The least nuclear charge that holds four bosons, each of charge −1

In the continuum, bosons of unit mass, four of charge −1, surround a fixed charge Z: H = Σ (pᵢ²/2 − Zqᵢ/rᵢ) + Σ qᵢqⱼ/rᵢⱼ, with qᵢ their charges' magnitudes. Bound Z*, the infimum of the Z at which the bottom E of its spectrum is an eigenvalue.

1. Lieb's argument. Let ψ be a normalizable ground state, and take the inner product of (H − E)ψ = 0 with rᵢψ, the weight being cut off far away if need be. The Hamiltonian without particle i is at least E, and the kinetic term is positive, as rp² + p²r > 0 by Hardy's inequality. So Σⱼ qᵢqⱼ⟨rᵢ/rᵢⱼ⟩ < Zqᵢ. Summed over any group, with rᵢ + rⱼ ≥ rᵢⱼ, this gives (Σq)² − Σq² < 2ZΣq.
All particles: Z > (4² − 4)/8 = 1.5

2. Adding the last particle. Multiply a lowest state of the others by e^(−ζr), whose normalized density has a potential nowhere above ζ. Symmetry needn't be imposed, as the lowest energy is always bosonic. The energy changes by at most ζ²/2 − (Z − 3)ζ for a charge −1. For Z > 3 that can be negative, so E lies below every threshold, and is an eigenvalue by the HVZ theorem.

Result: 1.5 ≤ Z* ≤ 3. The gap is 37.5% of the charge that makes it neutral, 4.

At Z = 5, the best ζ in step 2 shows that removal costs I ≥ 2²/2 for a charge −1. The Hamiltonian without particle i is then at least E + Iᵢ, and step 1 sharpens to Σ Iᵢ⟨rᵢ⟩ < ZΣq − Σ qᵢqⱼ, over pairs. That gives 8⟨r⟩ < 5·4 − 6 = 14. So the mean radius is below 1.75.

Second case. Bosons of unit mass, five of charge −1, surround a fixed charge Z: H = Σ (pᵢ²/2 − Zqᵢ/rᵢ) + Σ qᵢqⱼ/rᵢⱼ, with qᵢ their charges' magnitudes.

1. Lieb's argument.
All particles: Z > (5² − 5)/10 = 2

2. Adding the last particle. The energy changes by at most ζ²/2 − (Z − 4)ζ for a charge −1. For Z > 4 that can be negative, so E lies below every threshold, and is an eigenvalue by the HVZ theorem.

Result: 2 ≤ Z* ≤ 4. The gap is 40.0% of the charge that makes it neutral, 5.

At Z = 6, the best ζ in step 2 shows that removal costs I ≥ 2²/2 for a charge −1. That gives 10⟨r⟩ < 6·5 − 10 = 20. So the mean radius is below 2.

Third case. Bosons of unit mass, six of charge −1, surround a fixed charge Z: H = Σ (pᵢ²/2 − Zqᵢ/rᵢ) + Σ qᵢqⱼ/rᵢⱼ, with qᵢ their charges' magnitudes.

1. Lieb's argument.
All particles: Z > (6² − 6)/12 = 2.5

2. Adding the last particle. The energy changes by at most ζ²/2 − (Z − 5)ζ for a charge −1. For Z > 5 that can be negative, so E lies below every threshold, and is an eigenvalue by the HVZ theorem.

Result: 2.5 ≤ Z* ≤ 5. The gap is 41.7% of the charge that makes it neutral, 6.

At Z = 7, the best ζ in step 2 shows that removal costs I ≥ 2²/2 for a charge −1. That gives 12⟨r⟩ < 7·6 − 15 = 27. So the mean radius is below 2.25.

Fourth case. Bosons of unit mass, seven of charge −1, surround a fixed charge Z: H = Σ (pᵢ²/2 − Zqᵢ/rᵢ) + Σ qᵢqⱼ/rᵢⱼ, with qᵢ their charges' magnitudes.

1. Lieb's argument.
All particles: Z > (7² − 7)/14 = 3

2. Adding the last particle. The energy changes by at most ζ²/2 − (Z − 6)ζ for a charge −1. For Z > 6 that can be negative, so E lies below every threshold, and is an eigenvalue by the HVZ theorem.

Result: 3 ≤ Z* ≤ 6. The gap is 42.9% of the charge that makes it neutral, 7.

At Z = 8, the best ζ in step 2 shows that removal costs I ≥ 2²/2 for a charge −1. That gives 14⟨r⟩ < 8·7 − 21 = 35. So the mean radius is below 2.5.